Band minimum with Rashba spin–orbit coupling and a Zeeman term, in a square lattice with plane group p4mm

A spin-½ particle in the infinite plane has H = p² + 0.5 p₁σy − 0.5 p₂σx + 0.1 σz + V, where p₁ and p₂ are the components of −i∇ along ∇x and across it (on the side of ∇y), and

V = 0.5 C₁ − 0.2 C₂ − 0.5 C₃
C₁ = cos x + cos y
C₂ = cos 2x + cos 2y
C₃ = cos 2x cos 2y

Lengths are in units of a/2π and energies of (2πħ/a)²/2m, for a square of side a. Reciprocal vectors G = (h, j) have integer entries, and |G|² = h² + j². Bound its least energy E₁ over all Bloch vectors.

Bounds are rounded outwards (lower ones down, upper ones up), and squared distances are rounded up. Percentages come from the printed numbers.

Term by term, V ≥ v = −(0.5×2 + 0.2×2 + 0.5×1) = −1.9. First bound E₀, the least energy of p² + V, whose eigenfunction is positive and so fully symmetric.

function | t = p² | mean square
f₁ = 1 | 0 | 1
f₂ = cos x + cos y | 1 | 1
f₃ = cos x cos y | 2 | 1/4
f₄ = cos 2x + cos 2y | 4 | 1
f₅ = cos 2x cos y + cos x cos 2y | 5 | 1/2
f₆ = cos 2x cos 2y | 8 | 1/4
f₇ = cos 3x + cos 3y | 9 | 1
f₈ = cos 3x cos 2y + cos 2x cos 3y | 13 | 1/2

C₁f₁ = f₂
C₂f₁ = f₄
C₃f₁ = f₆
Vf₁ = 0.5 f₂ − 0.2 f₄ − 0.5 f₆
C₁f₂ = f₁ + 2 f₃ + (1/2) f₄
C₂f₂ = (1/2) f₂ + f₅ + (1/2) f₇
C₃f₂ = (1/2) f₅ + (1/2) f₈
Vf₂ = 0.5 f₁ − 0.1 f₂ + f₃ + 0.25 f₄ − 0.45 f₅ − 0.1 f₇ − 0.25 f₈

Orthogonal to f₁ and f₂, p² + V ≥ t + v ≥ 2 − 1.9 = 0.1. So E = −0.396 is a lower bound if the Schur complement of p² + V − E on f₁ and f₂ is nonnegative. Each other function lowers that by at most the product of its couplings over t + v − E, which leaves [[a, b], [b, c]], with
a = 0.396 − 0.04/2.496 − 0.0625/6.496 ≥ 0.3703
c = 1.296 − 0.25/0.496 − 0.0625/2.496 − 0.10125/3.496 − 0.01/7.496 − 0.03125/11.496 ≥ 0.7339
|b| = |0.5 + 0.05/2.496| ≤ 0.5201
As a > 0 and ac ≥ b², E₀ ≥ −0.396. From above, f₁ + u f₂ has energy (u + 0.9 u²)/(1 + u²), and u = −0.45 gives E₀ ≤ −0.222. More functions give −0.2846 ≤ E₀ ≤ −0.2845.

Without V the least energy is min [p² − √(0.25 p² + 0.01)] = −0.1025, so E₁ ≥ −2.003. Multiplying the minimizing spinor plane wave by that eigenfunction gives E₁ ≤ E₀ − 0.1025 ≤ −0.387. Completing squares, H = (p₁ + 0.25σy)² + (p₂ − 0.25σx)² − 0.125 + 0.1σz + V. A gauge field, even a matrix one, can't bring the kinetic energy below that of the spinor's modulus, so this diamagnetic inequality gives E₁ ≥ E₀ − 0.125 − 0.1 ≥ −0.510. Or give a share s of p² to the spin terms and the rest to V, and add the two parts' least energies. These rows include the best of s = 0.1, 0.2, …, 0.9:

s | spin part ≥ | lattice part ≥ | E₁ ≥
0.1 | −0.629 | −0.316 | −0.945
0.3 | −0.221 | −0.399 | −0.620
0.5 | −0.145 | −0.530 | −0.675

V's symmetries, with the spin turned to match and time reversed for each reflection, leave 1/8 of the zone, a triangle with corners Γ = (0, 0), X = (1/2, 0) and M = (1/2, 1/2). Keep 138 spinor waves, and use H ≥ p² − 0.5 |p| − 2 on the rest, with |p| ≥ |G| − max |k|, in a Schur complement at energy 0.5, to get a lower matrix. Cut the domain into cells, and let μ be the lower matrix's least eigenvalue at k, which is at most the lowest band there. For any point c, μ − |k − c|² is concave in k, so its least value at the corners bounds the whole cell. With rounded entries, eight triangles give E₁ ≥ −0.444:

corners | μ there | c | squared distance to c | least difference
Γ, (1/8, 0), (1/8, 1/8) | −0.435, −0.434, −0.434 | (0.06, 0.06) | 0.008, 0.008, 0.009 | −0.443
(1/8, 0), (1/4, 0), (1/8, 1/8) | −0.434, −0.430, −0.434 | (0.17, 0.06) | 0.006, 0.010, 0.007 | −0.441
(1/8, 1/8), (1/4, 0), (1/4, 1/4) | −0.434, −0.430, −0.423 | (0.22, 0.11) | 0.010, 0.013, 0.021 | −0.444
(1/4, 0), (3/8, 1/8), (1/4, 1/4) | −0.430, −0.420, −0.423 | (0.25, 0.11) | 0.013, 0.016, 0.020 | −0.443
(1/4, 0), X, (3/8, 1/8) | −0.430, −0.416, −0.420 | (0.35, 0) | 0.010, 0.023, 0.017 | −0.440
(1/4, 1/4), (3/8, 1/8), (1/2, 1/4) | −0.423, −0.420, −0.408 | (0.34, 0.23) | 0.009, 0.013, 0.026 | −0.434
(1/4, 1/4), (1/2, 1/4), M | −0.423, −0.408, −0.390 | (0.34, 0.34) | 0.017, 0.034, 0.052 | −0.442
(3/8, 1/8), X, (1/2, 1/4) | −0.420, −0.416, −0.408 | (0.47, 0.11) | 0.010, 0.013, 0.021 | −0.430

Ritz's value at Γ gives E₁ ≤ −0.434338. The slack is the distance to the best upper bound, as a share of E₀ − E₁ ≈ 0.150. Now bisect the worst cell repeatedly, each half keeping its parent's bound if that is better. Here the corner values and distances aren't rounded.

method | E₁ ≥ | slack | time
diamagnetic | −0.510 | 50% | –
sharing, s = 0.3 | −0.620 | 124% | –
one triangle | −0.539 | 70% | 20 ms
eight triangles | −0.4429 | 5.7% | 0.2 s
30 triangles | −0.43504 | 0.47% | 0.9 s
120 triangles | −0.434360 | 0.015% | 3.5 s

So −0.434360 ≤ E₁ ≤ −0.434338. The spin terms gain between 1.46 and 1.47 times what they do without V. At other couplings:

spin–orbit terms times | E₀ − E₁ | without V | a near-best k
0.5 | [0.111, 0.112] | 0.100 | (0, 0)
1 | [0.149, 0.150] | 0.103 | (0, 0)
1.5 | [0.254, 0.255] | 0.158 | (0.36, 0.36)